Hydrogen in a spherical cavity: local-energy bounds

In atomic units, H = −½∇² − 1/r acts in the 3D continuum region r < 6, with ψ = 0 at r = 6. Bound E, the second level with ℓ = 0, from both sides. Levels are counted within that sector.

Bounds, including intermediate ones, are rounded outwards (lower ones down, upper ones up). Gaps and shortfalls come from the printed numbers.

Removing the wall at r = 6 lowers every level, to the Coulomb level n = 2, so E ≥ −1²/(2·2²) = −0.1250. A share 0.95 of the kinetic energy holds −1/r above its level n = 1, −0.5/0.95. The other 0.05 sees the empty cavity, whose second level exceeds 0.5483, so E ≥ 0.05·0.5483 − 0.5/0.95 ≥ −0.4990. The tangent 1/r ≤ (1/8)/r² + 2 turns the empty cavity's Bessel order 1/2 into 0. That function's second positive zero exceeds 5.52, so E ≥ 5.52²/72 − 2 ≥ −1.577.

Put r = 6x and write the radial function as f(x). On 0 < x < 1,
  Hf = [−x f″ − 2f′ − 12f]/(72x).
The boundary condition is f(1) = 0. Any such f with one simple node and a bounded local energy e = Hf/f is the second eigenfunction of H − e, with eigenvalue 0, so E lies between the extremes of e. The node is put at x = 7/23. For e to stay finite, f needs f′(0) = −6f(0) (the cusp), f″(1) = −2f′(1) and f″(7/23) = −(46/7)f′(7/23).

The simplest choice is f = 383817 − 2302902x + 4547550x² − 4298288x³ + 2119473x⁴ − 449650x⁵ = (1 − x)(7 − 23x)(54831 − 93996x + 66651x² − 19550x³). Then e = (4161 − 17776x + 19550x²)/(328986 − 563976x + 399906x² − 117300x³), which is least near x = 0.45 and greatest at x = 1, so 0.000 ≤ E ≤ 0.125.

Degree 6 allows:
  f = (1 − x)(7 − 23x)(1911 − 3276x + 2441x² − 1050x³ + 230x⁴) = 13377 − 80262x + 159320x² − 155928x³ + 89253x⁴ − 31050x⁵ + 5290x⁶,
  f′ = −80262 + 318640x − 467784x² + 357012x³ − 155250x⁴ + 31740x⁵,
  f″ = 318640 − 935568x + 1071036x² − 621000x³ + 158700x⁴,
  72x·Hf = 7224x − 40704x² + 86076x³ − 139536x⁴ + 150420x⁵ − 63480x⁶,
  e = (86 − 116x + 245x² − 230x³)/(11466 − 19656x + 14646x² − 6300x³ + 1380x⁴).
Expand both polynomials in x^j(1 − x)^(4 − j):
j | numerator | denominator | ratio
0 | 86 | 11466 | 0.0075
1 | 228 | 26208 | 0.0087
2 | 413 | 24474 | 0.0169
3 | 256 | 9888 | 0.0259
4 | −15 | 1536 | −0.0098
The denominators are positive, so f has no other zero and e is a weighted mean of the ratios. Rows 4 and 3 prove −0.0098 ≤ E ≤ 0.0259. Subdivision sharpens that to −0.0098 ≤ E ≤ 0.0151, with e least at x = 1.

Degree 7 does better:
  f = (1 − x)(7 − 23x)(9506 − 16296x + 12272x² − 5785x³ + 1928x⁴ − 345x⁵) = 66542 − 399252x + 793422x² − 783463x³ + 469302x⁴ − 193310x⁵ + 54694x⁶ − 7935x⁷,
  f′ = −399252 + 1586844x − 2350389x² + 1877208x³ − 966550x⁴ + 328164x⁵ − 55545x⁶,
  f″ = 1586844 − 4700778x + 5631624x² − 3866200x³ + 1640820x⁴ − 333270x⁵,
  72x·Hf = 30492x − 119508x² + 15516x³ + 167676x⁴ + 22572x⁵ − 211968x⁶ + 95220x⁷,
  e = (363 + 133x − 438x² − 318x³ + 345x⁴)/(57036 − 97776x + 73632x² − 34710x³ + 11568x⁴ − 2070x⁵).
Expand both polynomials in x^j(1 − x)^(5 − j):
j | numerator | denominator | ratio
0 | 363 | 57036 | 0.0064
1 | 1948 | 187404 | 0.0104
2 | 3724 | 252888 | 0.0147
3 | 2796 | 169890 | 0.0165
4 | 742 | 57120 | 0.0130
5 | 85 | 7680 | 0.0111
Rows 0 and 3, rounded outwards, prove 0.0063 ≤ E ≤ 0.0165. Subdivision sharpens that to 0.0063 ≤ E ≤ 0.0142, with e least at x = 0.

The next level in the sector is Δ ≈ 0.619 higher. Polynomials that share a numerical solution's node, near x = 0.3035, are fitted to flatten e about its energy. Checked exactly, they give:
degree | lower | upper | gap/Δ | seconds
7 | 0.012690 | 0.012774 | 1.4e-4 | 0.01
9 | 0.012725086 | 0.012725116 | 4.8e-8 | 0.02

At E ≈ 0.01273 the eigenfunction's series begins 1 − 6x + 11.8x² − 11.4x³ + 6.29x⁴ − 2.17x⁵, and f/66542 begins 1 − 6x + 11.9x² − 11.8x³ + 7.05x⁴ − 2.91x⁵. The printed f of degree 7 has ⟨r⟩ ≈ 3.308, against 3.308 for the eigenfunction (both uncertified). Its bounds are 0.013 Δ apart, while its mean energy is only 2.9e-6 Δ below E (from unrounded values). With the node held at 7/23, the fit of degree 9 gives only 0.0075 ≤ E ≤ 0.0147, a gap of 0.012 Δ. The comparison bounds fall short of the best upper bound by 0.22 Δ (free atom), 0.83 Δ (shared kinetic energy) and 2.6 Δ (inverse-square tangent).

Local-energy bounds on the lowest level at four values of ℓ:
ℓ | lower | upper
0 | −0.49928 | −0.49927
1 | −0.05556 | −0.05555
2 | 0.18034 | 0.18035
3 | 0.42150 | 0.42151
So E lies above the lowest levels of ℓ = 0 and 1, and below every level of ℓ = 2 and 3.